Chiral 4-state clock chain, with J₁, J₂, D₁ and D₂

An infinite chain has angles φ that are multiples of 90°. The energy is the sum over i of w = J₁·cos(φᵢ − φᵢ₋₁) + J₂·cos(φᵢ − φᵢ₋₂) + D₁·cos(φᵢ − φᵢ₋₁ − 90°) + D₂·cos(φᵢ − φᵢ₋₂ − 90°). Bound the least energy per site, E₀, over all sequences, for (J₁, J₂, D₁, D₂) = (−4, 1, 2, 2), (3, 2, −1, −2) and (2, 1, −1, 2).

Only the turns φᵢ − φᵢ₋₁ matter. Write each as a digit, in units of 90°. A sequence is a walk v → v′ on 4 states, the last symbol, and w(x) is the cost of appending x. For any function u, u(v′) − u(v) telescopes, so E₀ ≥ min [w + u(v′) − u(v)] over all steps. Any cycle's mean cost is an upper bound, and the best u reaches the minimum mean cycle.

For (−4, 1, 2, 2), no step is cheaper than appending 0 to 3, so E₀ ≥ −4 − 2 = −6. Howard's policy iteration chooses one step p from each state, at first the cheapest. It keeps the best cycle, reroutes the states that miss it, and solves u(v) = w − (cycle mean) + u(v′) along p. The next round takes the steps of least w + u(v′). The table gives each round's p, after rerouting, and its u.

v | w(0) | w(1) | w(2) | w(3) | p₁ | u₁
0 | −3 | 4 | 3 | −4 | 3 | 0
1 | −2 | 1 | 2 | −1 | 0 | 3
2 | −5 | 0 | 5 | 0 | 0 | 0
3 | −6 | 3 | 6 | −3 | 0 | −1

Round 1: repeating (30) gives E₀ ≤ −5. Take u = u₁. Then no excess Δ = w + u(v′) − u(v) + 5 is negative:

v | u | Δ(0) | Δ(1) | Δ(2) | Δ(3)
0 | 0 | 2 | 12 | 8 | 0
1 | 3 | 0 | 6 | 4 | 0
2 | 0 | 0 | 8 | 10 | 4
3 | −1 | 0 | 12 | 12 | 2

Δ vanishes along 3 → 0 → 3, which repeats (03), so E₀ = (J₁ − D₁ − 2D₂)/2 = −5. No other cycle ties. A cheapest fault, …(03) 3 (03)…, pays 2 on 3 → 3. Now vary J₂ alone. As E₀ is concave, certificates at the crossings and limits (not shown) prove the whole table.

a ground state | E₀ | range
(0) | J₂ − 4 | J₂ ≤ −1
(03) | −5 | −1 ≤ J₂ ≤ 3
(3) | −2 − J₂ | J₂ ≥ 3

For (3, 2, −1, −2), no step is cheaper than appending 2 to 0, so E₀ ≥ −3 − 2 = −5.

v | w(0) | w(1) | w(2) | w(3) | p₁ | u₁
0 | 5 | −3 | −5 | 3 | 1 | 0
1 | 1 | −3 | −1 | 3 | 1 | 0
2 | 1 | 1 | −1 | −1 | 0 | 4
3 | 5 | 1 | −5 | −1 | 2 | 2

Round 1: repeating (1) gives E₀ ≤ −3. Take u = u₁. Then no excess Δ = w + u(v′) − u(v) + 3 is negative:

v | u | Δ(0) | Δ(1) | Δ(2) | Δ(3)
0 | 0 | 8 | 0 | 2 | 8
1 | 0 | 4 | 0 | 6 | 8
2 | 4 | 0 | 0 | 2 | 0
3 | 2 | 6 | 2 | 0 | 2

Δ vanishes along 1 → 1, which repeats (1), so E₀ = D₁ − J₂ = −3. The only other such cycle, (23), shares no state with it, so there is no residual entropy. Now vary D₁ alone.

a ground state | E₀ | range
(1) | D₁ − 2 | D₁ ≤ −1
(23) | (−7 − D₁)/2 | −1 ≤ D₁ ≤ 3
(3) | −2 − D₁ | D₁ ≥ 3

For (2, 1, −1, 2), no step is cheaper than appending 2 to 1, so E₀ ≥ −2 − 2 = −4.

v | w(0) | w(1) | w(2) | w(3) | p₁ | u₁ | p₂ | u₂
0 | 3 | 1 | −3 | −1 | 2 | 1 | 2 | 1
1 | 4 | −2 | −4 | 2 | 2 | 0 | 2 | 0
2 | 1 | −3 | −1 | 3 | 1 | 1/2 | 1 | 1/2
3 | 0 | 0 | 0 | 0 | 0 | 9/2 | 1 | 7/2

Gaps are relative to the full range of the energy per site, from the minimum to the maximum mean cycle, 13/2.
Round 1: repeating (21) gives E₀ ≤ −7/2. The worst step, 3 → 1, gives E₀ ≥ −9/2, a gap of 15%.
Round 2: repeating (21) gives E₀ ≤ −7/2. Take u = u₂. Then no excess Δ = w + u(v′) − u(v) + 7/2 is negative:

v | u | Δ(0) | Δ(1) | Δ(2) | Δ(3)
0 | 1 | 13/2 | 7/2 | 0 | 5
1 | 0 | 17/2 | 3/2 | 0 | 9
2 | 1/2 | 5 | 0 | 5/2 | 19/2
3 | 7/2 | 1 | 0 | 1/2 | 7/2

Δ vanishes along 2 → 1 → 2, which repeats (12), so E₀ = (D₁ − J₁ − 2D₂)/2 = −7/2. No other cycle ties. A cheapest fault, …(12) 112 (12)…, pays 3/2 on 1 → 1. Now vary D₁ alone.

a ground state | E₀ | range
(1) | D₁ − 1 | D₁ ≤ −4
(12) | (D₁ − 6)/2 | −4 ≤ D₁ ≤ 4/3
(3) | −1 − D₁ | D₁ ≥ 4/3